Weighted clusters for a compass–Γ-type model on a six-coordinated trigonal net, K = (−1, −1), Γ = −0.3

Spins 1/2 with Pauli matrices σ = (X, Y, Z) sit on an infinite six-coordinated trigonal net. Its 3D cell has six sites (A1 to A6), and A6(0,−1,1) is A6 shifted by (0,−1,1) cells. Each cell's 18 bonds form two symmetry classes:
class 1, K₁ = −1: x-bonds A1–A4, A1–A6(0,−1,1), A2–A3(0,−1,1), A2–A5(1,0,0), A3–A5, A4–A6(1,0,0); y-bonds A1–A4(−1,−1,0), A1–A6, A2–A3, A2–A5(0,0,1), A3–A5(1,1,0), A4–A6(0,0,1) (making separate nets)
class 2, K₂ = −1: z-bonds A1–A2, A1–A5, A2–A4(0,−1,0), A3–A4, A3–A6, A5–A6(0,−1,0) (making hexagons)
H = Σ K σᵞᵢσᵞⱼ + Γ Σ (σᵅᵢσᵝⱼ + σᵝᵢσᵅⱼ) counts each bond once, with Γ = −0.3. Here γ is the bond's own axis, and α and β are the other two. Bound the ground-state energy per site, e.

Bounds are rounded outwards (lower ones down, upper ones up). Gaps and percentages come from the printed numbers.

Let k₁, k₂ be the means of ⟨σᵞσᵞ⟩ over each class and g₁, g₂ those of ⟨σᵅσᵝ + σᵝσᵅ⟩ over each class. Then e = −2k₁ − k₂ − 0.6 g₁ − 0.3 g₂. A symmetry that permutes the bonds' axes permutes X, Y and Z with them, by a rotation that includes time reversal if the permutation is odd. One bond is diagonal in Bell states, with levels 1, 1, −0.4, −1.6. Term by term, e ≥ −3 × 1.6 = −4.8000.

Any state bounds e from above. These repeat a unit along the given cell vectors, perhaps with commuting or disjoint gates on top, so that interval arithmetic can evaluate them on the infinite lattice.
optimized unit | repeated by | e ≤
six unentangled spins | (1,0,0) (0,1,0) (0,0,1) | −1.6 + 10⁻⁶
six spins with 18 commuting gates exp(−iθSᶻSᶻ), one a bond, in local axes | (1,0,0) (0,1,0) (0,0,1) | −1.8447
one 16-site and one 8-site cluster | (1,2,−1) (1,0,1) (1,0,−1) | −1.7629
one 16-site and one 8-site cluster joined by six 4-site gates | (1,2,−1) (1,0,1) (1,0,−1) | −1.8500

For Anderson's cluster bound, spread one cell's total couplings, −12 for k₁, −6 for k₂, −3.6 for g₁ and −1.8 for g₂, over the matching terms in a cluster, to make an operator W. Averaged over its symmetry copies, ⟨W⟩ = 6e in the ground state, so e ≥ λ/6 for its lowest eigenvalue λ. The weights can be tuned, and other terms added with weights that cancel over equivalent places, since neither changes that average. These are five of 38 clusters tried with tuned weights, each the best trade-off of bound and simplicity in its size range, except IV, picked as a weaker contrast:
I, A1 with four of its six neighbours: A1, A2, A5, A4(−1,−1,0), A6(0,−1,1)
II, A1 with its six neighbours: A1, A2, A5, A4(−1,−1,0), A6(0,−1,1), A4, A6
III, A1 with its six neighbours and one further site: A1, A2, A5, A3, A4, A6, A4(−1,−1,0), A6(0,−1,1)
IV, a hexagon with two of its 22 neighbours: A1, A4, A2(0,1,0), A3(0,1,0), A5(0,1,0), A6, A3, A1(0,1,0)
V, A1 with its six neighbours and three further sites: A1, A2, A5, A3, A4, A6, A4(−1,−1,0), A6(0,−1,1), A4(0,−1,0), A6(0,−1,0)

The table has certified lower bounds on e, with the number of free weights in brackets. The gap is from a row's best bound to the best trial state's energy, relative to that energy's magnitude, 1.8500.
cluster | sites | bonds by class | equal weights | tuned weights | added pair terms | added four-site terms | gap | seconds
I | 5 | 2+2 | −2.6025 | none free | −2.4845 (8) | none free | 34% | 0.1
II | 7 | 4+2 | −2.2533 | −2.2533 (2) | −2.1175 (30) | not run | 14% | 0.8
III | 8 | 6+4 | −2.2479 | −2.1833 (6) | −2.0586 (58) | not run | 11% | 4
IV | 8 | 4+6 | −2.7922 | −2.7626 (2) | −2.4524 (26) | not run | 33% | 1
V | 10 | 8+6 | −2.3649 | −2.1545 (10) | not run | not run | 16% | 4
On III, tuned weights close 16% of the gap from −2.2479 and added pair terms 31%. The 7 sites of II beat the 8 of IV by 0.3349.

Number the sites of V from 1 to 10. Each row's terms share its weight evenly.
for | terms | equal weight | mean in a ground state of that W | tuned weight
k₁ | 1–5, 1–6 | −3 | 0.553 | −4.57
k₁ | 1–7, 1–8 | −3 | 0.418 | −4.5
k₁ | 2–4, 3–4 | −3 | 0.535 | −2.18
k₁ | 7–10, 8–9 | −3 | 0.780 | −0.75
k₂ | 1–2, 1–3 | −2 | 0.343 | −4.34
k₂ | 2–9, 3–10 | −2 | 0.472 | −0.4
k₂ | 4–5, 4–6 | −2 | 0.423 | −1.26
g₁ | 1–5, 1–6 | −0.9 | 0.956 | −1.72
g₁ | 1–7, 1–8 | −0.9 | 0.508 | −1.75
g₁ | 2–4, 3–4 | −0.9 | 1.059 | −0.02
g₁ | 7–10, 8–9 | −0.9 | 1.605 | −0.11
g₂ | 1–2, 1–3 | −0.6 | 0.545 | −1.57
g₂ | 2–9, 3–10 | −0.6 | 0.651 | −0.19
g₂ | 4–5, 4–6 | −0.6 | 0.705 | −0.04
Equal weights let k₁ be 0.418 on 1–7 but 0.780 on the equivalent 7–10. Tuning gives these two terms the weights −2.3 and −0.38, and both means become 0.507 in a mixture of the tuned W's lowest states. With these rounded weights, interval Cholesky factorization proves W ≥ −12.9269, so e ≥ −2.1545.

The best lower bound is the table's entry for III with added pair terms, whose certificate isn't printed. So −2.0586 ≤ e ≤ −1.8500, which is 0.2500 to 0.4586 below the unentangled state's −1.6.
uncertified mean | optimum of cluster III | best trial state | difference × coefficient in e
k₁ | 0.4887 | 0.3794 | 0.2186
k₂ | 0.4184 | 0.4047 | 0.0137
g₁ | 0.7422 | 0.7308 | 0.0068
g₂ | 0.7251 | 0.8270 | −0.0306
The last column adds up to 0.2085, which differs from cluster III's gap of 0.2086 owing to rounding.

Retuning cluster III, without added terms, at other values of Γ gives these bounds, beside its uncertified means:
Γ | e ≥ | k₁ | k₂ | g₁ | g₂
−0.9 | −3.7062 | 0.46 | 0.41 | 0.88 | 0.86
−0.7 | −3.1845 | 0.49 | 0.39 | 0.85 | 0.89
−0.5 | −2.6734 | 0.52 | 0.37 | 0.81 | 0.91
−0.1 | −1.7375 | 0.57 | 0.39 | 0.60 | 0.79
0.1 | −1.7267 | 0.58 | 0.38 | −0.57 | −0.67
0.5 | −2.5737 | 0.57 | 0.29 | −0.76 | −0.76
Used as a trial state at another Γ, the original ground state has energy e + (2g₁ + g₂)(Γ + 0.3), which can't be below that row's bound. Since e ≤ −1.8500, Γ = −0.1 gives 2g₁ + g₂ ≥ (−1.7375 + 1.8500)/0.2 ≥ 0.562 and Γ = −0.9 gives 2g₁ + g₂ ≤ (−3.7062 + 1.8500)/(−0.6) ≤ 3.094.